Bottom of the lowest band, from local energies, in a hexagonal lattice with space group P6₃cm

A particle in the infinite continuum has H = −∇² + V, where

V = 1.5 C₁ − C₂
C₁ = [cos x + cos y + cos(x − y)] sin 2z
C₂ = [sin(2x − y) − sin(x − 2y) − sin(x + y)] sin z

The coordinates are the phases bᵢ·r of the cell's reciprocal basis, so ∇² = ∂x² + ∂x∂y + ∂y² + 0.5∂z², with energies in units of ħ²b₁²/2m. Reciprocal vectors G = (h, j, l) have integer entries, and |G|² = h² + hj + j² + 0.5l². Bound the least energy E₀, which is measured from V's mean.

Bounds are rounded outwards (lower ones down, upper ones up). Percentages come from the printed numbers.

Term by term V ≥ −(1.5×3 + 1×3) = −7.5, and subdividing the cell proves V ≥ v = −4.51. To improve on E₀ ≥ −4.51, write H = (∇ + ∇S)†·(∇ + ∇S) + ε, with S real and periodic. Here ε = V + ∇²S − |∇S|² is the local energy of exp(−S). The first term is nonnegative and annihilates exp(−S), so min ε ≤ E₀ ≤ max ε (Barta).

Build S from C₁ and C₂. Each symmetrized wave C below has −∇²C = tC, so its coefficient in ∇Cᵢ·∇Cⱼ is that in CᵢCⱼ times (tᵢ + tⱼ − t)/2.

wave | t | size at most
C₁ | 3 | 3
C₂ | 3.5 | 3
C₃ = cos x + cos y + cos(x − y) | 1 | 3
C₄ = cos 2z | 2 | 1
C₅ = cos(2x − y) + cos(x − 2y) + cos(x + y) | 3 | 3
C₆ = cos 2x + cos 2y + cos(2x − 2y) | 4 | 3
C₇ = [cos(2x − y) + cos(x − 2y) + cos(x + y)] cos 2z | 5 | 3
C₈ = [sin(3x − 2y) + sin(3x − y) − sin(2x − 3y) − sin(2x + y) − sin(x − 3y) − sin(x + 2y)] cos z | 7.5 | 6
C₉ = cos 4z | 8 | 1
C₁₀ = cos 3x + cos 3y + cos(3x − 3y) | 9 | 3
C₁₁ = [cos x + cos y + cos(x − y)] cos 4z | 9 | 3
C₁₂ = [cos 3x + cos 3y + cos(3x − 3y)] cos 2z | 11 | 3
C₁₃ = [cos(2x − y) + cos(x − 2y) + cos(x + y)] cos 4z | 11 | 3
C₁₄ = [sin(3x − 2y) + sin(3x − y) − sin(2x − 3y) − sin(2x + y) − sin(x − 3y) − sin(x + 2y)] cos 3z | 11.5 | 6
C₁₅ = cos(4x − 2y) + cos(2x − 4y) + cos(2x + 2y) | 12 | 3
C₁₆ = [cos 2x + cos 2y + cos(2x − 2y)] cos 4z | 12 | 3
C₁₇ = [cos(4x − 2y) + cos(2x − 4y) + cos(2x + 2y)] cos 2z | 14 | 3

C₁² = 3/4 + (1/2) C₃ + (1/2) C₅ + (1/4) C₆ − (3/4) C₉ − (1/2) C₁₁ − (1/2) C₁₃ − (1/4) C₁₆, so |∇C₁|² = 9/4 + (5/4) C₃ + (3/4) C₅ + (1/4) C₆ + (3/4) C₉ + (3/4) C₁₁ + (5/4) C₁₃ + (3/4) C₁₆
C₁C₂ = (1/4) C₈ − (1/4) C₁₄, so ∇C₁·∇C₂ = −(1/8) C₈ + (5/8) C₁₄
C₂² = 3/4 − (3/4) C₄ − (1/2) C₅ + (1/2) C₇ + (1/2) C₁₀ − (1/2) C₁₂ − (1/4) C₁₅ + (1/4) C₁₇, so |∇C₂|² = 21/8 − (15/8) C₄ − C₅ + (1/2) C₇ − (1/2) C₁₀ + C₁₂ + (5/8) C₁₅ − (7/8) C₁₇

For S = s₁C₁ + s₂C₂, ε has mean −2.25 s₁² − 2.625 s₂², and its terms include C₁ times 1.5 − 3 s₁ and C₂ times −1 − 3.5 s₂.

The coefficients 0.5 and −2/7 would make ∇²S cancel V. Tuned for a term-by-term estimate, S = 0.26 C₁ − 0.23 C₂ gives
ε = −0.2909625 + 0.72 C₁ − 0.195 C₂ − 0.0845 C₃ + 0.0991875 C₄ + 0.0022 C₅ − 0.0169 C₆ − 0.02645 C₇ − 0.01495 C₈ − 0.0507 C₉ + 0.02645 C₁₀ − 0.0507 C₁₁ − 0.0529 C₁₂ − 0.0845 C₁₃ + 0.07475 C₁₄ − 0.0330625 C₁₅ − 0.0507 C₁₆ + 0.0462875 C₁₇.
The waves add up to at most 4.8571 in size, so E₀ ≥ −5.149, which is no better than v.

Tuned for the true minimum, S = 0.29 C₁ − 0.15 C₂ gives
ε = −0.2482875 + 0.63 C₁ − 0.475 C₂ − 0.105125 C₃ + 0.0421875 C₄ − 0.040575 C₅ − 0.021025 C₆ − 0.01125 C₇ − 0.010875 C₈ − 0.063075 C₉ + 0.01125 C₁₀ − 0.063075 C₁₁ − 0.0225 C₁₂ − 0.105125 C₁₃ + 0.054375 C₁₄ − 0.0140625 C₁₅ − 0.063075 C₁₆ + 0.0196875 C₁₇.
Subdivision proves −2.104 ≤ ε ≤ 1.90 everywhere.

Since min ε is concave in S, it can be maximized numerically, and then proved by subdivision. The listed waves join S in order of their terms' sizes in the last ε above. The shortfall is measured from the upper end of −0.959 ≤ E₀ ≤ −0.958, which Ritz's method and a Schur complement give in 595 fully symmetric functions (the ground state is positive, so it has that symmetry).

waves in S | rounded coefficients of C₁, C₂ | E₀ ≥ | relative shortfall | time
C₁ and C₂ | 0.28, −0.14 | −2.104 | 120% | 0.1 s
+ C₃, C₁₄ | 0.31, −0.18 | −1.469 | 53% | 2.1 s
+ C₁₁, C₁₃, C₁₆ | 0.37, −0.19 | −1.256 | 31% | 0.6 s
+ C₅, C₆, C₈, C₉, C₁₂ | 0.37, −0.19 | −1.250 | 30% | 0.7 s
+ C₄, C₇, C₁₀, C₁₅, C₁₇ | 0.38, −0.20 | −1.206 | 26% | 0.8 s
+ 17 more from the previous row's ε | 0.43, −0.20 | −1.117 | 17% | 1.5 s

Add one wave to C₁ and C₂ and optimize again, for six of the 15 others. C₃ with a rounded coefficient of −0.21 gives E₀ ≥ −1.491 (removing 53% of the shortfall), C₅ with −0.070 gives −1.574 (46%), C₁₁ with −0.020 gives −1.805 (26%), C₁₃ with −0.018 gives −1.820 (25%) and C₁₆ with −0.018 gives −1.823 (25%). C₁₄ removes little or nothing.

Second-order perturbation theory gives −1.5²×(3/4)/3 − 1²×(3/4)/3.5 ≈ −0.7768, which is provably too high, by about 19% of |E₀|.